Bose–Hubbard model on the ABAB chain at filling 2

Each site of the infinite ABAB chain (sites of two types alternate) holds any number of bosons, n = b†b. An A site (1/2 of all) has 2 neighbours, and a B site has 2 neighbours.
H = −Σ_⟨ij⟩ K_ij + Σ u_i, with K_ij = b_i†b_j + h.c. and u = 2n(n − 1), to which B sites add 3n.
Bound e, the lowest energy per site at mean density ⟨n⟩ = 2.

Bounds and percentage ranges are rounded outwards (lower ends down, upper ends up). Gaps and other percentages come from the printed numbers.

Anderson's bound writes H as a sum of overlapping cluster Hamiltonians h, each at least its lowest level. A chemical potential handles the density: replacing u by v = u − 5n shifts e by −10. Each h conserves N = Σ n, so small N can be diagonalized (levels at or near the minimum are rounded down, to certified floors). For the tail of large N, h is bounded by a sum of one-site floors, since ±K_ij ≤ n_i + n_j.
A bond, from A to B, has h = −K₁₂ + ½v₁ + ½v₂. On |0, 4⟩, |1, 3⟩, |2, 2⟩, |3, 1⟩, |4, 0⟩ it is [8, −2, 0, 0, 0; −2, 1/2, −√6, 0, 0; 0, −√6, −3, −√6, 0; 0, 0, −√6, −5/2, −2; 0, 0, 0, −2, 2]. For N = 0…5 the lowest levels are 0, −3, −4.937, −5.955, −5.9816, −5.034. For whole n the floor is n² − 4.5n ≥ 2n − 10.5 on A and n² − 3n ≥ 2n − 6 on B, so h ≥ 2N − 16.5, which is at least −4.5 from N = 6 on. So e ≥ 10 − 5.9816 ≥ 4.018.

For the star of bonds around an A site, let h be 0.58u − 3.52n at the centre, plus the mean of 0.35u − 1.82n − 0.94K over its 2 neighbours. For N = 0…8 the lowest levels are 0, −3.655, −5.394, −6.39, −7.049, −7.376, −7.3854, −7.083, −6.468. For whole n the floor is 1.16n² − 5.62n ≥ 0.6n − 8.22 on the centre and 0.35n² − 1.205n ≥ 0.6n − 2.265 on each of 2 tips, so h ≥ 0.6N − 12.75, which is at least −7.35 from N = 9 on.
For the star of bonds around a B site, let h be 0.65u − 4.19n at the centre, plus the mean of 0.42u − 2.49n − 1.06K over its 2 neighbours. For N = 0…10 the lowest levels are 0, −2.642, −4.421, −5.876, −6.95, −7.666, −8.0259, −8.022, −7.661, −6.938, −5.856. For whole n the floor is 1.3n² − 4.6n ≥ 1.4n − 6.8 on the centre and 0.42n² − 2.195n ≥ 1.4n − 7.66 on each of 2 tips, so h ≥ 1.4N − 22.12, which is at least −6.72 from N = 11 on.
The stars add up to H with u replaced by u − 6.01n, so e ≥ 12.02 + 1/2 × (−7.3854) + 1/2 × (−8.0259) ≥ 4.314.

Trial states bound e from above. The best Gutzwiller product of one-site states that was found has probabilities P(0), P(1), … ≈ 0.004, 0.120, 0.486, 0.331, 0.056, 0.003, <0.001, … with |⟨b⟩| = 1.36 on A, and 0.042, 0.381, 0.449, 0.117, 0.010, 0.001, <0.001, … with |⟨b⟩| = 1.18 on B. From its unrounded amplitudes, on-site energy 7.942 and hopping −3.219 give e ≤ 4.723. Products of clusters of 2 sites, holding 1/2 of the bonds, give 4.643. Matrix-product states of bond dimension 2, 4, 8 and 12 give 4.536, 4.498, 4.494 and 4.494.

In the table, a cluster's bonds first have equal weights within a class, each with its share of its ends. Then each u, n and bond gets its own weight. The chemical potential is optimized for every entry. Sectors up to the listed N are certified one by one, on symmetric states, which hold the lowest level by Perron–Frobenius. Gaps from the reweighted bounds to 4.494 are relative to T = 3.33, the size of the hopping energy in the matrix-product state.
clusters | sites | N ≤ | states in the largest sector | e ≥ (equal) | e ≥ (reweighted) | gap | seconds
bonds | 2 | 24 | 25 | 4.018 | 4.018 | 14% | 0.06
stars | 3, 3 | 10 | 36 | 4.285 | 4.316 | 5.3% | 0.1
4 consecutive sites | 4 | 15 | 816 | 4.346 | 4.374 | 3.6% | 0.8
5 consecutive sites | 5, 5 | 19 | 4455 | 4.392 | 4.425 | 2.1% | 2
6 consecutive sites | 6 | 22 | 80730 | 4.408 | 4.440 | 1.6% | 76

Once averaged over the lattice's symmetries, a state has the same ⟨n⟩, ⟨u⟩ and ⟨K⟩ throughout each class, and reweighting exploits that. The optimum of the equally weighted 6 consecutive sites has these uncertified averages:
part | averages | its best share of the class's u or K
α: 1 B site of degree 1 | ⟨n⟩ = 1.68, ⟨u⟩ = 8.28 | 0.03
β: 1 A site of degree 2 | ⟨n⟩ = 2.33, ⟨u⟩ = 7.28 | 0.30
γ: 1 B site of degree 2 | ⟨n⟩ = 1.67, ⟨u⟩ = 8.34 | 0.60
δ: 1 A site of degree 2 | ⟨n⟩ = 2.32, ⟨u⟩ = 7.21 | 0.64
ε: 1 B site of degree 2 | ⟨n⟩ = 1.68, ⟨u⟩ = 8.42 | 0.37
ζ: 1 A site of degree 1 | ⟨n⟩ = 2.32, ⟨u⟩ = 7.07 | 0.06
1 bond α–β | ⟨K⟩ = 3.47 | 0.07
1 bond β–γ | ⟨K⟩ = 3.32 | 0.23
1 bond γ–δ | ⟨K⟩ = 3.32 | 0.33
1 bond δ–ε | ⟨K⟩ = 3.32 | 0.27
1 bond ε–ζ | ⟨K⟩ = 3.45 | 0.10
After reweighting, ⟨u⟩ = 8.37 on B sites, ⟨u⟩ = 7.23 on A sites and ⟨K⟩ = 3.36 on bonds. Leaving the weights of n, of u or of the bonds unoptimized gives 4.416, 4.412 or 4.413. With all weights free, also making equivalent sites agree on every P(n) up to n = 5 is inconclusive, as that search ended with a weaker bound. At the reweighted optimum (4.440) the 6-site cluster has N = 12. Thus 4.440 ≤ e ≤ 4.494, and the Gutzwiller bound is too high by 6.8% to 8.5% of T.

With the hopping scaled by s, using reweighted 4 consecutive sites:
s | e ≥ | Gutzwiller e ≤ | its largest |⟨b⟩|
1/4 | 6.648 | 6.792 | 1.04
1/2 | 5.978 | 6.211 | 1.23
3/4 | 5.204 | 5.502 | 1.32
5/4 | 3.509 | 3.899 | 1.39
3/2 | 2.620 | 3.044 | 1.41
2 | 0.793 | 1.274 | 1.43
As e is concave in s, the true hopping energy at s = 1 is at least (0.793 − 4.494)/1 = −3.701 and at most (4.494 − 5.978)/0.5 = −2.968.